Bosons with frustrated hopping on the anisotropic triangular lattice at fixed chemical potential: moment bootstrap

Each site of the infinite anisotropic triangular lattice (parallel chains, joined by zigzag bonds) holds any number of bosons, n = b†b. A site has 2 chain bonds and 4 zigzag bonds.
H = Σ_chain (b_i†b_j + h.c.) + 2 Σ_zigzag (b_i†b_j + h.c.) + 15 Σ n_i(n_i − 1) − 41 Σ n_i.
Bound e, the lowest energy per site over all particle numbers.

Bounds and proved ranges are rounded outwards (lower ends down, upper ends up). Gaps come from the rounded bounds.

For a first lower bound, dropping (b_i + b_j)†(b_i + b_j) ≥ 0 from every bond leaves 15n(n − 1) − 51n on each site. For n = 0, 1, 2, … this convex function starts 0, −51, −72, −63, −24, so e ≥ −72.

Trial states give the upper bounds −54.17 from a mean-field product with ⟨n⟩ = 1.98 and |⟨b⟩| = 1.05; −54.53 from a product of clusters of 4 sites.

The bootstrap works with the moments of a large periodic lattice's ground state, which stays a ground state when averaged over the space group, complex conjugation and the global phase. Let 1 be a neighbour of site 0 across a chain bond and 2 be a neighbour across a zigzag bond, and average over the choices. Then
e = −41⟨n⟩ + 15⟨b†²b²⟩ + 2⟨b₀†b₁⟩ + 8⟨b₀†b₂⟩.
Minimizing this under constraints that the ground state obeys gives a lower bound. For any operators O, the matrix ⟨O†O′⟩ is positive (positivity), and ⟨[H, O]⟩ = 0 (stationarity). As no O can lower the energy, the matrix G(O, O′) = ½⟨O†[H, O′] + O′†[H, O]⟩ is positive too (stability). For example,
G(b, b) = 41⟨n⟩ − 30⟨b†²b²⟩ − 2⟨b₀†b₁⟩ − 8⟨b₀†b₂⟩
G(b†, b†) = −41 + 19⟨n⟩ + 30⟨b†²b²⟩ + 2⟨b₀†b₁⟩ + 8⟨b₀†b₂⟩
G(n, n) = −2⟨b₀†b₁⟩ − 8⟨b₀†b₂⟩
G(b², b²) = 52⟨b†²b²⟩ − 60⟨b†³b³⟩ − 4⟨b₀†²b₀b₁⟩ − 16⟨b₀†²b₀b₂⟩
G(b†b², b†b²) = 11⟨b†²b²⟩ − 49⟨b†³b³⟩ − 30⟨b†⁴b⁴⟩ − 4⟨b₀†²b₀b₁⟩ − 16⟨b₀†²b₀b₂⟩ − 2⟨b₀†³b₀²b₁⟩ − 8⟨b₀†³b₀²b₂⟩
G(b†², b†²) = −104 + 152⟨n⟩ + 308⟨b†²b²⟩ + 60⟨b†³b³⟩ + 8⟨b₀†b₁⟩ + 32⟨b₀†b₂⟩ + 4⟨b₀†²b₀b₁⟩ + 16⟨b₀†²b₀b₂⟩
G(b, b†b²) = 11⟨b†²b²⟩ − 30⟨b†³b³⟩ − 2⟨b₀†²b₀b₁⟩ − 8⟨b₀†²b₀b₂⟩

The first rung is positivity for the operators 1, b₀², b₀³, and b, b† and n on site 0 and its 6 neighbours. Later rungs add stationarity and stability, which grow with the moments in use, and these groups of operators with their adjoints (not counting any that the first rung has):
hops (12 operators): b_i†b_j, n_j on bonds at site 0
far (24 operators): b within two steps
cubics (62 operators): b_i, n_i b_i, n_i b_j, b_i†b_j² on the hops' bonds
pairs (25 operators): b_i², b_i b_j there
quartics (37 operators): b_i†²b_i², b_i†²b_i b_j, n_i n_j there
integers: ⟨O†(n₀ − m)(n₀ − m − 1)O′⟩ is positive, for m = 0…3 and O of degree 2 or less
Each dual certificate is checked in interval arithmetic. Its residual is controlled by a priori bounds ⟨b†ᵏbᵏ⟩ ≤ 2.7, 4.6, 6.0, 5.4, … for k = 1, 2, …, which follow from G(bᵏ, bᵏ) ≥ 0.

Each row keeps the earlier constraints. Where there was a choice, the first column shows the gap that each candidate would leave, and the best was taken. Gaps to −54.53 are relative to the size of the best trial state's hopping energy, which is 6.74.
gap if added | added | moments | largest matrix | e ≥ | gap | seconds (other candidates excluded)
– | first rung | 15 | 8 | −64.07 | 142% | 0.02
– | stationarity and stability | 26 | 8 | −64.07 | 142% | 0.02
hops 43%, far 142%, cubics 74%, pairs 142%, quartics 92%, integers 141% | hops | 154 | 20 | −57.46 | 43% | 0.06
far 43%, cubics 36%, pairs 40%, quartics 28%, integers 43% | quartics | 409 | 57 | −56.41 | 28% | 0.4
far 28%, cubics 26%, pairs 28%, integers 28% | cubics | 1050 | 57 | −56.25 | 26% | 3
far 22%, pairs 26%, integers 25% | far | 1371 | 57 | −56.04 | 22% | 7
pairs 22%, integers 22% | pairs | 1371 | 57 | −56.03 | 22% | 8
– | integers | 1371 | 57 | −56.03 | 22% | 6
The last rung has 133 stationarity equations. Its gap is 46% without stability, 36%* without quartics, 28% without hops, 28% without cubics, 25% without far, 23% without stationarity and still 22% without integers or without pairs. An asterisk means that the solver stalled short of the optimum, and the entry is the best that was certified with those constraints or some of them.

Some optimal moments of the first and last rungs follow. They are uncertified, and quantities at an optimum use their unrounded values. Extremizing a moment on the last rung, with the energy held below the best trial state's, proves a range for it. A dash marks a first-rung moment that isn't in e, or a range that wasn't calculated.
moment | first rung | last rung | proved range
⟨n⟩ | 2.07 | 1.97 | 1.75 to 2.18
⟨b†²b²⟩ | 2.20 | 2.15 | 1.59 to 2.80
⟨b₀†b₁⟩ | 2.07 | 0.29 | −0.88 to 1.35
⟨b₀†b₂⟩ | −2.067 | −1.003 | –
⟨n₀n₁⟩ | – | 3.896 | –
⟨b†³b³⟩ | – | 0.649 | –
At the last optimum, G(b, b†b²)² ≤ G(b, b) G(b†b², b†b²) reads 15.5² ≤ 23.7 × 18.4. The bounds leave open whether the density is exactly 2. In all, −56.03 ≤ e ≤ −54.53. Fitted to the last rung's moments, the operator A ≈ b₀ − 2.63n₀b₀ − 0.47 Σ_chain b_j − 0.81 Σ_zigzag b_j + 0.012n₀ Σ_chain b_j + 0.21n₀ Σ_zigzag b_j + 0.24 Σ_chain n_j b_j − 0.3 Σ_zigzag n_j b_j has ⟨A†A⟩ = 0.056 before rounding, against 2.0 for its first term alone, so its square is a nearly tight constraint.

With stationarity, stability, hops, quartics and cubics added, at other chemical potentials:
coefficient of Σ n | e ≥ | trial state's e | ⟨n⟩
−26 | −29.88 | −28.58 | 1.15 to 1.76
−67/2 | −42.28 | −40.50 | 1.45 to 2.04
−97/2 | −72.00 | −70.19 | 1.91 to 2.52
−56 | −89.66 | −87.67 | 2.16 to 2.78